The saturation field of the spin-1 Heisenberg diamond chain

Each cell n ∈ ℤ has spins aₙ, bₙ and cₙ of length 1 (ħ = 1), and

H = H₀ − h Sᶻ_total, with H₀ = Σₙ [aₙ·bₙ + aₙ·cₙ + bₙ·aₙ₊₁ + cₙ·aₙ₊₁ + 2 bₙ·cₙ].

Bracket h_sat, the least h at which the polarized state is a ground state.

Upper bounds are rounded up, after adding a tiny safety margin.

The polarized state has ⟨H₀⟩ = 4 × 1 + 2 × 1 = 6 per cell. A magnon (one spin lowered by a step) of momentum k costs an eigenvalue of h + T, where the Hermitian matrix T has

T_aa = −4, T_bb = −4, T_cc = −4, T_ab = 1 + e^(−ik), T_ac = 1 + e^(−ik), T_bc = 2.

With u = cos k, det(h + T) = (h − 6)(h² − 6h − 4u + 4). The largest root in h is the same at every k (a flat band). Below it a magnon lowers the energy, so h_sat ≥ h₁ = 6.

For each spin let ν = s − Sᶻ and β = S⁺/√(2s). Then, summing the quadratic form over sites, H = const + β†(h + T)β + V, with

V = Σₙ [ν(aₙ)ν(bₙ) + ν(aₙ)ν(cₙ) + ν(bₙ)ν(aₙ₊₁) + ν(cₙ)ν(aₙ₊₁) + 2 ν(bₙ)ν(cₙ) + (h − 4) ν(aₙ)(ν(aₙ) − 1)/2 + (h − 4) ν(bₙ)(ν(bₙ) − 1)/2 + (h − 4) ν(cₙ)(ν(cₙ) − 1)/2].

At h = 6, with |A|² = A†A, β†(h + T)β = Σₙ [(1/4) |a⁺ₙ + 2b⁺ₙ + 2c⁺ₙ + a⁺ₙ₊₁|² + (1/4) |a⁺ₙ − a⁺ₙ₊₁|²]. Every part is nonnegative at h₁, so h_sat = h₁ exactly.

For comparison, H is the sum of the translates of

K = a₁·b₁ + a₁·c₁ + b₁·a₂ + c₁·a₂ + 2 b₁·c₁ − h[(1/2) (aᶻ₁ + aᶻ₂) + bᶻ₁ + cᶻ₁],

whose polarized state lies below all its states with 1, 2, 3 and 4 magnons beyond h ≈ 6.00000, 5.414, 4.878 and 4.406 respectively (no larger number needs more than the highest of these), so h_sat ≤ 6.00001.

With coupling g on bₙ·cₙ, the cluster a₁…c₂ confirms each h₁ as h_sat to 0.00001:

g | h₁ | reached at
−2 | 6 | k = 0
0.5 | 6 | k = 0
1 | 6 | k = 0
3 | 8 | every k
4 | 10 | every k
6 | 14 | every k